NO¹⁴⁺ at a bond length of 0.15: bounding the mean inverse distance from the nucleus of charge 8 from both sides by a moment bootstrap

An electron moves around two fixed nuclei on the z axis: A, of charge 8, at z = −0.075, and B, of charge 7, at z = 0.075. Its distances are a from A and b from B. E is the ground-state energy. In atomic units, without the constant Coulomb energy between A and B,
  H = −∇²/2 + V, with V = −8/a − 7/b.
Take it as known from a trial state that E ≤ −78.603. The trial state's other means are not bounds, however. The task is to bound the mean inverse distance from the nucleus of charge 8 in the exact state, without a basis set.

The configurations are |a − b| ≤ 0.15 ≤ a + b. Let c = (a² + b² − 0.0225)/(2ab), the cosine of the angle between the directions to A and B. The lowest state is unique and has no nodes, so it is a function of a and b. With Δ = ∇²,
  |∇a|² = 1, |∇b|² = 1, ∇a·∇b = c, Δa = 2/a, Δb = 2/b.
The quantity to bound is the mean of O = 1/a. In the trial state, which comes from a large variational calculation, this mean is about 8.95 (computed).

Let ψ be the lowest state, ⟨X⟩ the mean of X with weight |ψ|², and g = ∇ ln ψ. For any function f, ⟨f(H − E)⟩ = 0, which after integrating by parts reads
  ⟨f|g|²/2 + f(V − E) − Δf/4⟩ = 0.
For any vector field Y, integrating by parts gives
  ⟨Y·g + div Y/2⟩ = 0,
where div(h∇v) = ∇h·∇v + hΔv. Here Y and ∇f must stay bounded near the charges, have no jumps, and grow at most like a power, so that no boundary term is left. The bootstrap keeps a few of these identities, forgets that they come from a wave function, and allows any probability distribution of the configuration and of g that satisfies them. The bound is the most extreme mean of any allowed distribution. An identity that this distribution already satisfies can't improve it alone. One that it violates may not either, if other distributions tie with it. To prove a bound, add the identities with multipliers, so that f and Y become sums. Completing the square in g gives
  ⟨f(V − E) − Δf/4 + div Y/2 − |Y|²/(2f)⟩ ≤ 0, provided that f ≥ 0.
As f ≥ 0, this stays true with E raised to −78.603. Call the function in these brackets U. Then if O + U ≥ C everywhere, ⟨O⟩ ≥ C, and if O − U ≤ C everywhere, ⟨O⟩ ≤ C. “Proved” means that this was verified rigorously for all configurations by Bernstein subdivision. Proved bounds are rounded outwards. Limits are for ε → 0⁺, and a vanishing probability can still add to a mean that is large there. The distributions are rounded, so they meet even the kept identities only to within about 3% of their terms.

Each round scans a list of 27 simple identities for single additions, taking each f with its matching Y. It also looks for groups, by adding all the identities up to some degree and, if they gain, dropping the least useful in turn. It sets aside additions that gain too little, are numerically doubtful, or would bring more than 6 new identities or 14 in all. Of the rest it keeps the one with the largest estimate of ln(old gap/new gap)/(n + 1), even if another has a better bound. Here n is the number of identities added, and the gap is to the trial state's mean of O. Any other additions shown are picked afterwards, and only if their bounds are worse and don't nearly tie. The tests on the distributions also come afterwards, and play no part in the choice.

First the lower bound. Start with (1), (2) and (3):
  (1) f = 1: ⟨|g|²⟩/2 − 8⟨1/a⟩ − 7⟨1/b⟩ − E = 0.
  (2) Y = ∇a: ⟨∇a·g⟩ + ⟨1/a⟩ = 0.
  (3) Y = ∇b: ⟨∇b·g⟩ + ⟨1/b⟩ = 0.
With f = 0.128 and Y = 0.03∇a + 0.9∇b, ⟨O⟩ ≥ 6.6 is proved.
The allowed distribution with the smallest ⟨O⟩ is about this one (computed), which no wave function has:
  probability 0.983 at a = 0.2, b = 0.35 (on the axis, on the side of A), with g = −0.23∇a − 7.03∇b
  probability 0.017 at a = 0.05, b = 0.1 (between A and B, on the side of A), with g = −0.23∇a − 7.03∇b
  probability 4ε at a = 0.15 + ε, b = ε (at B), with g = −0.23∇a − 7.03∇b
  probability 1.5ε at a = ε, b = 0.15 + ε (at A), with g = −0.23∇a − 7.03∇b

Round 1. Some of the candidate identities, tested on this distribution with E = −78.603:
  (4) f = b: ⟨b|g|²⟩/2 − ⟨1/b⟩/2 − 7 − 8⟨b/a⟩ − E⟨b⟩ = 0.
    Here the left side is 9.1 − 3.5 − 7.0 − 15.8 + 27.2 ≈ 10.0.
  (5) Y = b∇a: ⟨b∇a·g⟩ + ⟨b/a⟩ + ⟨c⟩/2 = 0.
    Here the left side is −2.49 + 1.98 + 0.48 ≈ −0.03.
  (6) Y = b∇b: ⟨b∇b·g⟩ + 3/2 = 0.
    Here the left side is −2.51 + 1.50 ≈ −1.01.
  (7) f = a: ⟨a|g|²⟩/2 − ⟨1/a⟩/2 − 8 − 7⟨a/b⟩ − E⟨a⟩ = 0.
    Here the left side is 5.2 − 3.4 − 8.0 − 8.2 + 15.5 ≈ 1.1.
  (8) Y = a∇b: ⟨a∇b·g⟩ + ⟨a/b⟩ + ⟨c⟩/2 = 0.
    Here the left side is −1.43 + 1.17 + 0.48 ≈ 0.22.
  (9) Y = a∇a: ⟨a∇a·g⟩ + 3/2 = 0.
    Here the left side is −1.42 + 1.50 ≈ 0.08.
Adding identities to those kept so far would give (computed):
  (4), (5) and (6): ⟨O⟩ ≥ 6.96
  (6), (7) and (8): ⟨O⟩ ≥ 8.01
  (7), (8) and (9): ⟨O⟩ ≥ 7.48
Keep (6), (7) and (8). Leaving one of them out would give, for example (computed):
  (6) and (7) alone: no gain (meaning under about 1% of what is left to gain)
  (7) and (8) alone: ⟨O⟩ ≥ 7.14
With f = 0.2235 + 0.7a and Y = 1.47∇a + (0.8 + 10a − 1.4b)∇b, ⟨O⟩ ≥ 7.98 is proved.
The allowed distribution with the smallest ⟨O⟩ is about this one (computed), which no wave function has:
  probability 0.824 at a = 0.11, b = 0.16 (on the side of A), with g = −4.89∇a − 5.58∇b
  probability 0.17 at a = 0.39, b = 0.24 (on the axis, on the side of B), with g = −2.96∇a − 8.79∇b
  probability 0.006 at a = 0.085, b = 0.065 (between A and B, on the side of B), with g = −5.19∇a − 5.51∇b
  probability 2.4ε at a = 0.15 + ε, b = ε (at B), with g = −4.47∇a − 7∇b

Round 2. Some of the candidate identities, tested on this distribution with E = −78.603:
  (10) f = ab: ⟨ab|g|²⟩/2 − ⟨a/b⟩/2 − ⟨b/a⟩/2 − 7⟨a⟩ − 8⟨b⟩ − ⟨c⟩/2 − E⟨ab⟩ = 0.
    Here the left side is 1.67 − 0.61 − 0.65 − 1.10 − 1.38 − 0.26 + 2.39 ≈ 0.06.
  (11) Y = ab∇a: ⟨ab∇a·g⟩ + 3⟨b⟩/2 + ⟨ac⟩/2 = 0.
    Here the left side is −0.293 + 0.260 + 0.052 ≈ 0.019.
  (12) Y = ab∇b: ⟨ab∇b·g⟩ + 3⟨a⟩/2 + ⟨bc⟩/2 = 0.
    Here the left side is −0.299 + 0.236 + 0.049 ≈ −0.014.
  (9) as above.
    Here the left side is −1.44 + 1.50 ≈ 0.06.
  (13) f = b²: ⟨b²|g|²⟩/2 − 3/2 − 8⟨b²/a⟩ − 7⟨b⟩ − E⟨b²⟩ = 0.
    Here the left side is 1.51 − 1.50 − 1.74 − 1.21 + 2.43 ≈ −0.51.
  (14) Y = a²∇b: ⟨a²∇b·g⟩ + ⟨a²/b⟩ + ⟨ac⟩ = 0.
    Here the left side is −0.381 + 0.225 + 0.105 ≈ −0.051.
  (4) as above.
    Here the left side is 8.0 − 4.2 − 7.0 − 10.5 + 13.6 ≈ −0.1.
  (5) as above.
    Here the left side is −1.44 + 1.31 + 0.26 ≈ 0.13.
  (15) Y = a²∇a: ⟨a²∇a·g⟩ + 2⟨a⟩ = 0.
    Here the left side is −0.377 + 0.315 ≈ −0.062.
Adding identities to those kept so far would give (computed):
  (10), (11) and (12): ⟨O⟩ ≥ 8.14
  (4) and (5): ⟨O⟩ ≥ 8.19
  (9), (11), (12), (13), (14) and (15): ⟨O⟩ ≥ 8.77
  (5): ⟨O⟩ ≥ 8.16
Keep (9), (11), (12), (13), (14) and (15). Leaving one of them out would give, for example (computed):
  (9), (11), (12), (13) and (14) alone: ⟨O⟩ ≥ 8.47
  (9), (11), (12), (13) and (15) alone: ⟨O⟩ ≥ 8.67
With f = 0.18051 + 1.54a + 0.034b² and Y = (1.2357 + 9.1a − 21a² + 11.4ab)∇a + (0.79 + 11a − 0.806b + 20a² − 10ab)∇b, ⟨O⟩ ≥ 8.761 is proved.

Round 3. Some of the candidate identities:
  (16) Y = b²∇b: ⟨b²∇b·g⟩ + 2⟨b⟩ = 0.
  (17) Y = b²∇a: ⟨b²∇a·g⟩ + ⟨b²/a⟩ + ⟨bc⟩ = 0.
Adding identities to those kept so far would give (computed):
  (16): ⟨O⟩ ≥ 8.800
  (17): no gain
  (4) and (5): ⟨O⟩ ≥ 8.901
Keep (4) and (5). Leaving one of them out would give, for example (computed):
  (5) alone: ⟨O⟩ ≥ 8.776
  (4) alone: ⟨O⟩ ≥ 8.843
With f = 0.17515 + 1.8097a − 0.5b + 0.018b² and Y = (1.3107 + 8.9a − 4b − 18a² + 30ab)∇a + (0.5407 + 12.93a − 1.285b + 18a² − 30ab)∇b, ⟨O⟩ ≥ 8.898 is proved.

Now the upper bound. Start with (1), (2) and (3).
With f = 0.128 and Y = 2.03∇a + 0.9∇b, ⟨O⟩ ≤ 23.5 is proved.
The allowed distribution with the largest ⟨O⟩ is about this one (computed), which no wave function has:
  probability 1 at a = 0.2, b = 0.35 (on the axis, on the side of A), with g = −15.9∇a − 7.03∇b
  probability 20ε at a = 0.15 + ε, b = ε (at B), with g = −15.9∇a − 7.03∇b
  probability 18ε at a = ε, b = 0.15 + ε (at A), with g = −15.9∇a − 7.03∇b

Round 1. Some of the candidate identities, tested on this distribution with E = −78.603:
  (4) as above.
    Here the left side is 92.0 − 11.4 − 7.0 − 35.6 + 27.5 ≈ 65.5.
  (5) as above.
    Here the left side is −8.03 + 4.45 + 0.50 ≈ −3.08.
  (7) as above.
    Here the left side is 52.6 − 11.5 − 8.0 − 25.0 + 15.7 ≈ 23.8.
  (9) as above.
    Here the left side is −4.59 + 1.50 ≈ −3.09.
  (13) as above.
    Here the left side is 32.2 − 1.5 − 8.1 − 2.5 + 9.6 ≈ 29.7.
  (17) as above.
    Here the left side is −2.81 + 1.02 + 0.35 ≈ −1.44.
  (16) as above.
    Here the left side is −2.81 + 0.70 ≈ −2.11.
  (6) as above.
    Here the left side is −8.03 + 1.50 ≈ −6.53.
  (8) as above.
    Here the left side is −4.59 + 3.57 + 0.50 ≈ −0.52.
  (10) as above.
    Here the left side is 18.4 − 1.8 − 2.2 − 1.4 − 2.8 − 0.5 + 5.5 ≈ 15.2.
  (11) as above.
    Here the left side is −1.61 + 0.53 + 0.10 ≈ −0.98.
  (12) as above.
    Here the left side is −1.61 + 0.30 + 0.18 ≈ −1.13.
Adding identities to those kept so far would give (computed):
  (4), (5), (7) and (9): ⟨O⟩ ≤ 10.9
  (13), (16) and (17): ⟨O⟩ ≤ 15.9
  (4), (5) and (6): ⟨O⟩ ≤ 14.7
  (7), (8) and (9): ⟨O⟩ ≤ 14.2
  (10), (11) and (12): no gain
Keep (4), (5), (7) and (9). Leaving one of them out would give, for example (computed):
  (4), (5) and (9) alone: ⟨O⟩ ≤ 12.0
  (4), (5) and (7) alone: ⟨O⟩ ≤ 12.4
With f = 0.17 − 0.72a + 0.72b and Y = (1.62 − 9a + 9b)∇a + ∇b, ⟨O⟩ ≤ 10.95 is proved.

Round 2. Some of the candidate identities:
  (18) f = a²: ⟨a²|g|²⟩/2 − 3/2 − 7⟨a²/b⟩ − 8⟨a⟩ − E⟨a²⟩ = 0.
  (19) f = b³: ⟨b³|g|²⟩/2 − 3⟨b⟩ − 8⟨b³/a⟩ − 7⟨b²⟩ − E⟨b³⟩ = 0.
  (20) Y = b³∇a: ⟨b³∇a·g⟩ + ⟨b³/a⟩ + 3⟨b²c⟩/2 = 0.
  (21) Y = b³∇b: ⟨b³∇b·g⟩ + 5⟨b²⟩/2 = 0.
Adding identities to those kept so far would give (computed):
  (8): ⟨O⟩ ≤ 10.69
  (14), (15) and (18): ⟨O⟩ ≤ 10.17
  (13), (16) and (17): ⟨O⟩ ≤ 9.94
  (6): ⟨O⟩ ≤ 10.48
  (19), (20) and (21): ⟨O⟩ ≤ 10.13
Keep (13), (16) and (17). Leaving one of them out would give, for example (computed):
  (13) and (17) alone: ⟨O⟩ ≤ 10.04
  (13) and (16) alone: ⟨O⟩ ≤ 10.37
With f = 0.4315 − 1.1a + 0.69b + 0.3b² and Y = (2.91 − 13a + 11b + 11b²)∇a + (2.3 − 12b²)∇b, ⟨O⟩ ≤ 9.99 is proved.
The allowed distribution with the largest ⟨O⟩ is about this one (computed), which no wave function has:
  probability 0.726 at a = 0.124, b = 0.168 (on the side of A), with g = −8.24∇a − 4.68∇b
  probability 0.16 at a = 0.136, b = 0.038 (on the side of B), with g = −5.11∇a − 7.4∇b
  probability 0.059 at a = 0.021, b = 0.171 (on the axis, on the side of A), with g = −9.04∇a − 3.64∇b
  probability 0.055 at a = 0.51, b = 0.36 (on the axis, on the side of B), with g = −10.6∇a − 4.72∇b

Round 3. Some of the candidate identities, tested on this distribution with E = −78.603:
  (8) as above.
    Here the left side is −1.38 + 1.19 + 0.22 ≈ 0.03.
  (6) as above.
    Here the left side is −1.55 + 1.50 ≈ −0.05.
  (11) as above.
    Here the left side is −0.321 + 0.237 + 0.035 ≈ −0.049.
  (14) as above.
    Here the left side is −0.336 + 0.184 + 0.069 ≈ −0.083.
Adding identities to those kept so far would give (computed):
  (8): no gain
  (6): ⟨O⟩ ≤ 9.60
  (11): ⟨O⟩ ≤ 9.52
  (14): ⟨O⟩ ≤ 9.80
Keep (11). With f = 0.392 − 1.25a + 0.35b + 1.1b² and Y = (2.713 − 11.6a + 6b − 16ab + 23b²)∇a + (1.63 − 3b²)∇b, ⟨O⟩ ≤ 9.54 is proved.
The allowed distribution with the largest ⟨O⟩ is about this one (computed), which no wave function has:
  probability 0.49 at a = 0.154, b = 0.12 (on the side of B), with g = −6.54∇a − 6.17∇b
  probability 0.17 at a = 0.205, b = 0.169 (on the side of B), with g = −6.41∇a − 6.82∇b
  probability 0.15 at a = 0.207, b = 0.312 (on the side of A), with g = −9.7∇a − 3.83∇b
  probability 0.14 at a = 0.032, b = 0.153 (on the side of A), with g = −8.62∇a − 3.62∇b
  probability 0.05 at a = 0.13, b = 0.02 (between A and B, on the side of B), with g = −5.46∇a − 6.87∇b

Round 4. Some of the candidate identities, tested on this distribution with E = −78.603:
  (14) as above.
    Here the left side is −0.268 + 0.203 + 0.079 ≈ 0.014.
  (6) as above.
    Here the left side is −1.56 + 1.50 ≈ −0.06.
Adding identities to those kept so far would give (computed):
  (14): ⟨O⟩ ≤ 9.49
  (6): ⟨O⟩ ≤ 9.41
Keep (6). With f = 0.5035 − 1.24a − 0.3b + 2b² and Y = (3.21 − 12a + 5.6b − 13ab + 16b²)∇a + (2.08 − 5b + 9b²)∇b, ⟨O⟩ ≤ 9.43 is proved.

Together, 8.898 ≤ ⟨O⟩ ≤ 9.43.